Building a superpotential for a power plus a logarithm in four dimensions, one function at a time

In the continuum in four dimensions, H = −∇² + V(r) (ħ = 1, mass ½), with V(r) = √r + 15 ln r. Bound the lowest level E with ℓ = 0 and with ℓ = 2 by factorizing H. Errors are relative to the kinetic energy.

Bounds are rounded outwards (lower ones down, upper ones up). Errors come from the printed numbers, unless stated otherwise.

For ℓ = 0 and any φ(r), let A = d/dr − 3/(2r) + φ. On reduced radial functions H = A†A + L, where L = V + φ′ + 3φ/r − φ², so E ≥ inf L (Barta), as A†A ≥ 0. If the solution of Au = 0 has a finite norm and energy, it gives the upper bound ⟨L⟩. Maximizing inf L is a convex problem. Of 28 candidate terms, each step adds the one that does best and can be rounded and proved in interval arithmetic, with near ties going to the shorter formula. A few of the others, picked by rank, are compared with it, using unrounded and uncertified optima. The tables give each step's bounds, L at a few radii, and the time to round and prove the lower bound. Errors are measured from the middle of the node count's interval.

1. Alone, a constant leaves an error of 28%. Using 1/(2 + r) instead would make it 1.5 times as large, and using e^(−0.5r) instead would make it 1.7 times as large. With φ = 3, L = 9/r − 9 + √r + 15 ln r ≥ −0.9, tightest at r ≈ 0.58. Here u = r^(3/2) exp(−3r).
2. Adding 1/(1 + r) removes 96% of the error. That gain would be 97% as large with r e^(−0.5r), 92% with r e^(−0.25r²) and under 1% with 1/r. With φ = 5.76 − 4.91/(1 + r), L = 17.28/r − 33.1776 + √r + 15 ln r − 14.73/(r(1 + r)) + 56.5632/(1 + r) − 19.1981/(1 + r)² ≥ 1.214, tightest at r ≈ 0.40 and 1.1. Here u = r^(3/2) (1 + r)^(4.91) exp(−5.76r).
3. Adding r/√(0.04 + r²) removes 84% of the error. That gain would be 73% as large with 1/(0.2 + r), 44% with r e^(−2r) and under 1% with 1/r. With φ = 5.07 − 4.756/(1 + r) + 0.6024r/√(0.04 + r²), φ′ = 4.756/(1 + r)² + 3.012/(1 + 25r²)^(3/2) and L ≥ 1.279, tightest at r ≈ 0.37 and 0.88.
4. Adding r e^(−0.5r) removes 55% of the error. That gain would be 85% as large with r/√(1 + r²). With φ = 6.04 − 5.716/(1 + r) + 0.541r/√(0.04 + r²) − 0.699r e^(−0.5r), φ′ = 5.716/(1 + r)² + 2.705/(1 + 25r²)^(3/2) + 0.3495(r − 2)e^(−0.5r) and L ≥ 1.2857, tightest at r ≈ 0.38 and 0.86.
5. Adding r e^(−4r²) removes 45% of the error. That gain would be 86% as large with r/√(1 + r²). With φ = 6.08 − 5.73/(1 + r) + 0.482r/√(0.04 + r²) − 19r e^(−0.5r)/29 + 0.0416r e^(−4r²), φ′ = 5.73/(1 + r)² + 2.41/(1 + 25r²)^(3/2) + 19(r − 2)e^(−0.5r)/58 + 0.0416(1 − 8r²)e^(−4r²) and L ≥ 1.2882, tightest at r ≈ 0.26 and 0.77.

A validated node count gives 1.29121712 < E < 1.29121713, with a kinetic energy near 7.70.
step | lower | error | upper | error | L(0.1) | L(0.39) | L(0.65) | L(0.98) | L(2) | time
1 | −0.9 | 28% | 1.76 | 6.1% | 46.78 | 0.58 | −0.81 | 0.87 | 7.31 | 10 ms
2 | 1.214 | 1.0% | 1.2932 | 0.026% | 7.046 | 1.215 | 1.246 | 1.221 | 1.540 | 80 ms
3 | 1.279 | 0.16% | 1.291304 | 0.0011% | 1.304 | 1.280 | 1.286 | 1.282 | 1.789 | 0.2 s
4 | 1.2857 | 0.072% | 1.2912263 | 0.00012% | 1.3394 | 1.2858 | 1.2886 | 1.2879 | 1.393 | 0.3 s
5 | 1.2882 | 0.039% | 1.2912236 | 0.000084% | 1.469 | 1.2902 | 1.2887 | 1.2888 | 1.3333 | 0.4 s

Refitting without one term multiplies the final unrounded error by 9.7 (a constant), 9.2 (1/(1 + r)), 11 (r/√(0.04 + r²)), 2.2 (r e^(−0.5r)) and 1.8 (r e^(−4r²)). At step 5 the dual optimum (uncertified), the lowest-energy distribution that these terms can't rule out, puts probabilities 0.0148, 0.1898, 0.7943 and 0.0011 at r ≈ 0.193, 0.266, 0.771 and 4.32. Its ⟨r⟩ ≈ 0.671 and ⟨V⟩ ≈ −6.41 compare with the true 0.680 and −6.41.

For ℓ = 2, L = V + φ′ + 7φ/r − φ².

1. Alone, a constant leaves an error of 12%. Using 1/(5 + r) instead would make it 1.5 times as large, and using e^(−0.2r) instead would make it 1.6 times as large. With φ = 2.8, L = 19.6/r − 7.84 + √r + 15 ln r ≥ 12.3, tightest at r ≈ 1.3. Here u = r^(7/2) exp(−2.8r).
2. Adding 1/(2 + r) removes 98% of the error. That gain would be 98% as large with r/√(4 + r²). With φ = 5.7 − 9.775/(2 + r), L = 39.9/r − 32.49 + √r + 15 ln r − 68.425/(r(2 + r)) + 111.435/(2 + r) − 85.775625/(2 + r)² ≥ 13.215, tightest at r ≈ 1.0 and 1.9. Here u = r^(7/2) (2 + r)^(9.775) exp(−5.7r).
3. Adding r e^(−4r²) removes 72% of the error. That gain would be 79% as large with r/√(0.25 + r²). With φ = 5.707 − 9.813/(2 + r) − 0.21r e^(−4r²), L = 39.949/r − 32.569849 + √r + 15 ln r − 68.691/(r(2 + r)) + 112.005582/(2 + r) − 86.481969/(2 + r)² − 1.68e^(−4r²) + 2.39694r e^(−4r²) + 1.68r²e^(−4r²) − 4.12146r e^(−4r²)/(2 + r) − 0.0441r²e^(−8r²) ≥ 13.2255, tightest at r ≈ 1.1 and 1.9.

A validated node count gives 13.2294879 < E < 13.2294880, with a kinetic energy near 7.79.
step | lower | error | upper | error | L(0.5) | L(0.97) | L(1.4) | L(1.8) | L(3) | time
1 | 12.3 | 12% | 13.41 | 2.3% | 21.67 | 12.89 | 12.39 | 13.21 | 16.90 | 10 ms
2 | 13.215 | 0.19% | 13.22968 | 0.0025% | 13.730 | 13.217 | 13.220 | 13.216 | 13.316 | 70 ms
3 | 13.2255 | 0.051% | 13.229512 | 0.00031% | 13.3230 | 13.2276 | 13.2275 | 13.2260 | 13.3202 | 0.1 s

At step 3 the dual optimum (uncertified), the lowest-energy distribution that these terms can't rule out, puts probabilities 0.078, 0.550 and 0.372 at r ≈ 0.667, 1.15 and 1.90. Its ⟨r⟩ ≈ 1.39 and ⟨V⟩ ≈ 5.43 compare with the true 1.39 and 5.44.

These factorizations alone put the excitation energy between 11.9342 and 11.9414.